Ground-state bootstrap of two coupled Kerr oscillators with one-photon driving

Bosonic modes a and b have, with no cut-off on the number of quanta,
  H = a†²a² − a†a + 0.25(a† + a) + b†²b² − b†b + 0.25(b† + b) + 2(a†²b + b†a²).
Bound its lowest eigenvalue E₀ on both sides.

Bounds, including derived ones, are rounded outwards (lower ones down, upper ones up). Widths and growth factors come from the printed numbers, and keep two significant digits.

Means are taken in a ground state, averaged over complex conjugation, so they are real. The equations of motion are
  [a, H] = 2a†a² + 4a†b − a + 0.25
  [b, H] = 2b†b² + 2a² − b + 0.25
Stationarity, ⟨[O, H]⟩ = 0, gives
  O = a: 2⟨a†a²⟩ + 4⟨b†a⟩ − ⟨a⟩ + 0.25 = 0
  O = b: 2⟨b†b²⟩ + 2⟨a²⟩ − ⟨b⟩ + 0.25 = 0
  O = a²: 4⟨a†a³⟩ + 8⟨a†ab⟩ + 0.5⟨a⟩ + 4⟨b⟩ = 0
  O = a†b: −2⟨a†b†a²⟩ + 2⟨b†²ab⟩ + 2⟨a†a²⟩ − 4⟨b†ab⟩ + 0.25⟨a⟩ − 0.25⟨b⟩ = 0
  O = ab: 2⟨a†a²b⟩ + 2⟨b†ab²⟩ + 2⟨a³⟩ + 4⟨b†²a⟩ − 2⟨ab⟩ + 0.25⟨a⟩ + 0.25⟨b⟩ = 0
No operator lowers the ground energy, so ⟨O†[H, O]⟩ ≥ 0:
  O = a: −2⟨a†²a²⟩ − 4⟨b†a²⟩ + ⟨a†a⟩ − 0.25⟨a⟩ ≥ 0
  O = a†: 2⟨a†²a²⟩ + 4⟨b†a²⟩ + 3⟨a†a⟩ + 0.25⟨a⟩ − 1 ≥ 0
  O = b: −2⟨b†²b²⟩ − 2⟨b†a²⟩ + ⟨b†b⟩ − 0.25⟨b⟩ ≥ 0
  O = b†: 2⟨b†²b²⟩ + 2⟨b†a²⟩ + 3⟨b†b⟩ + 0.25⟨b⟩ − 1 ≥ 0
  O = a†a: −8⟨b†a²⟩ − 0.25⟨a⟩ ≥ 0
  O = a†b: 2⟨a†²b†a²b⟩ − 2⟨a†b†²ab²⟩ − 2⟨a†b†a³⟩ + 4⟨b†²a²b⟩ + 4⟨a†b†ab⟩ − 2⟨b†²b²⟩ − 2⟨b†a²⟩ − 0.25⟨a†ab⟩ + 0.25⟨b†ab⟩ − 0.25⟨b⟩ ≥ 0

For a short certificate, H equals −14.6 + v†Gv, where the positive pivots of G's Gaussian elimination show that it is a sum of squares:
  v = (a², b†b, a†a, b, a, b†, a†, 1), G = [0.8824, 0, 0, 2, 0.04091, 0, 0, 0.019; 0, 1, 0, −0.1841, 0.0775, 0.1841, −0.0775, −3.342; 0, 0, 0.1176, 0.0142, −0.07855, −0.0142, 0.03764, −0.6171; 2, −0.1841, 0.0142, 4.62244, 0.0313, 0, 0.0013, 0.596; 0.04091, 0.0775, −0.07855, 0.0313, 0.09028, −0.0013, −0.019, 0.1515; 0, 0.1841, −0.0142, 0, −0.0013, 0.06156, −0.0313, −0.5301; 0, −0.0775, 0.03764, 0.0013, −0.019, −0.0313, 0.02632, 0.06086; 0.019, −3.342, −0.6171, 0.596, 0.1515, −0.5301, 0.06086, 14.51212], pivots ≈ 0.88, 1.0, 0.12, 0.054, 0.0035, 0.0024, 0.0022, 0.079
So E₀ ≥ −14.6.

By themselves, squares O†O with O above degree 2 add nothing, since their leading terms can't cancel. They count in the rows that impose both ⟨O†O⟩ ≥ 0 and ⟨O†[H, O]⟩ ≥ 0. The table has the least and greatest ⟨H⟩ that the constraints allow, for all O up to a degree, from exactly checked semidefinite duals. The width between them is relative to 2.04, the best upper bound's gain over the best coherent state, whose energy is about −11.589.

constraints | free moments | lower | upper | width | seconds
squares only | 37 | −13.90 | none | — | 0.04
both, degree 2 | 55 | −13.87 | −1.76 | 5.9 | 0.1
both, degree 3 | 126 | −13.6312 | −9.46 | 2.0 | 2
both, degree 4 | 236 | −13.6299470 | −12.36 | 0.62 | 24

A trial state with 30 oscillator states a mode gives E₀ ≤ −13.6299450. With constraints left out at degree 3, each bound's distance from the opposite end of the best interval, [−13.6299470, −13.6299450], grows by the factor in brackets:

restriction | lower | upper
O above degree 2 only annihilates | −13.85 (×180) | −3.85 (×2.3)
O above degree 2 has at most one creation operator | −13.646 (×13) | −4.78 (×2.1)
no O above degree 2 mixes modes | −13.79 (×130) | −6.16 (×1.8)
⟨O†[H, O]⟩ ≥ 0 only to degree 2, stationarity kept | −13.6343 (×3.5) | −4.91 (×2.1)
⟨O†O⟩ only to degree 2 | −13.86 (×180) | −3.17 (×2.5)

With ⟨H⟩ at most the trial state's energy, the constraints bound other means, beside uncertified values.

mean of | certified at degree 3 | an optimum with squares only
a†a | [4.2765, 4.2807] | 4.49
b†b | [3.2775, 3.2822] | 3.30
a†²a² | [17.071, 17.111] | 17.20
a† + a | [−3.937, −3.912] | −2.89
a†² + a² | [6.761, 6.795] | 4.81
a†b + b†a | [6.990, 7.034] | 5.19
a†b† + ab | [4.439, 4.474] | 2.72
a†b†ab | [12.787, 12.816] | 14.15

The best coherent state, rounded to a = −2 and b = −1.7, gives E₀ ≤ −11.587. The ratio ⟨a†²a²⟩/⟨a†a⟩² is in [0.9315, 0.9357], so the number distribution is narrower than Poisson's. The covariance of a†a and b†b is negative, in [−1.264, −1.200].